Six quantum particles joined as a network of 7 bonds: bounds from springs

Six distinguishable particles of mass 1, except that numbers 5 and 6 have mass 4, move in the two-dimensional continuum at zero total momentum. They are bonded along 12, 15, 16, 23, 34, 45, 46, and H = Σpᵢ²/2mᵢ + Σ_bonds v(r), with ħ = 1. Bound the ground-state energy E for v = −1/r and v = r³.

Bounds are rounded outwards (lower ones down, upper ones up), and the constants in their formulas in the safe direction. Percentages come from the printed numbers.

If the kinetic energy is at least Σap², with each p conjugate to its bond, then E is at least the sum of the lowest levels e(a) of ap² + v. The naive split divides each particle's 1/2m equally among its bonds. Any springs kr²/2 on the bonds give a split that wastes nothing: if their ground state has ⟨r²⟩ = D on a bond, then a = kD²/2 and p = Σₗ⟨rₗ·r⟩pₗ/⟨r²⟩ (optimized Hall–Post). In the tables D, a and e are rounded down in turn, and sums count each bond of a row. For k = 1 the normal modes' z = ω² solve (2z − 1)(z − 2)(z − 4)(2z² − 9z + 6) = 0, and are 0.500, 0.814, 2, 3.69, 4, so Σω = ΣD ≈ 6.94.
bonds | naive a | D | a
12, 34 | 1/6 + 1/4 = 5/12 | 1.161224 | 0.674220
15, 16, 45, 46 | 1/6 + 1/16 = 11/48 | 0.853459 | 0.364196
23 | 1/4 + 1/4 = 1/2 | 1.207106 | 0.728552

For v = −1/r, scaling gives e(a) = −1/a. The best springs obey k ∝ 1/D^(3/2), solved by iteration (0.05 s) and rounded.
bond | naive e | e at k = 1 | tuned k | D | a | e
12 (×2) | −2.400 | −1.484 | 0.32 | 1.9212 | 0.5905 | −1.694
15 (×4) | −4.364 | −2.746 | 1 | 0.8958 | 0.4012 | −2.493
23 | −2.000 | −1.373 | 0.25 | 2.2619 | 0.6395 | −1.564
Summing over bonds gives E ≥ −24.256 (naive), −15.325 (k = 1) and −14.924 (tuned k). Parabolas α + 1.92 kr²/2 that touch v lie above it, so envelope theory gives Σα + Σω ≤ −11.182 + 5.379 × √1.92, and E ≤ −3.728. A Gaussian with variances sD has ⟨H⟩ ≤ 1.3447/s − 7.9384/√s, so E ≤ −11.716 at s = 0.115. Write it as exp(−ρ²/4s). Any function of this hyperradius ρ sees at most −0.53788∇² − 23.164/ρ in 10 dimensions, the operator that reproduces those terms, so E ≤ −12.315. A sum of 50 Gaussians reaches −13.659 (9.8 s).
Thus −14.924 ≤ E ≤ −13.659. Relative to the best upper bound, the three splits fall short by 78%, 12% and 9.3%, and the envelope misses by 73%. Tuning the springs closes 24% of the gap left at k = 1.

For v = r³, scaling gives e(a) ≥ 2.18746 a^(3/5). The best springs obey k ∝ √D, solved by iteration (0.05 s) and rounded.
bond | naive e | e at k = 1 | tuned k | D | a | e
12 (×2) | 1.293 | 1.72671 | 0.99 | 1.177444 | 0.686255 | 1.74514
15 (×4) | 0.903 | 1.19327 | 0.87 | 0.907688 | 0.358395 | 1.18183
23 | 1.443 | 1.80890 | 1 | 1.212880 | 0.735538 | 1.81929
Summing over bonds gives E ≥ 7.641 (naive), 10.03540 (k = 1) and 10.03689 (tuned k). Parabolas α + 2.59 kr²/2 that touch v lie below it, so envelope theory gives Σα + Σω ≥ −1.794 + 6.702 × √2.59, and E ≥ 8.991. A Gaussian with variances sD has ⟨H⟩ ≤ 1.6758/s + 27.637 s^(3/2), so E ≤ 10.079 at s = 0.277. Functions of its hyperradius see at most −0.67032∇² + 0.81459 ρ³ in 10 dimensions, so E ≤ 10.065. A sum of 50 Gaussians reaches 10.049 (7.8 s).
Thus 10.03689 ≤ E ≤ 10.049. Relative to the best upper bound, the three splits fall short by 24%, 0.14% and 0.12%, and the envelope misses by 11%. Tuning the springs closes 11% of the gap left at k = 1.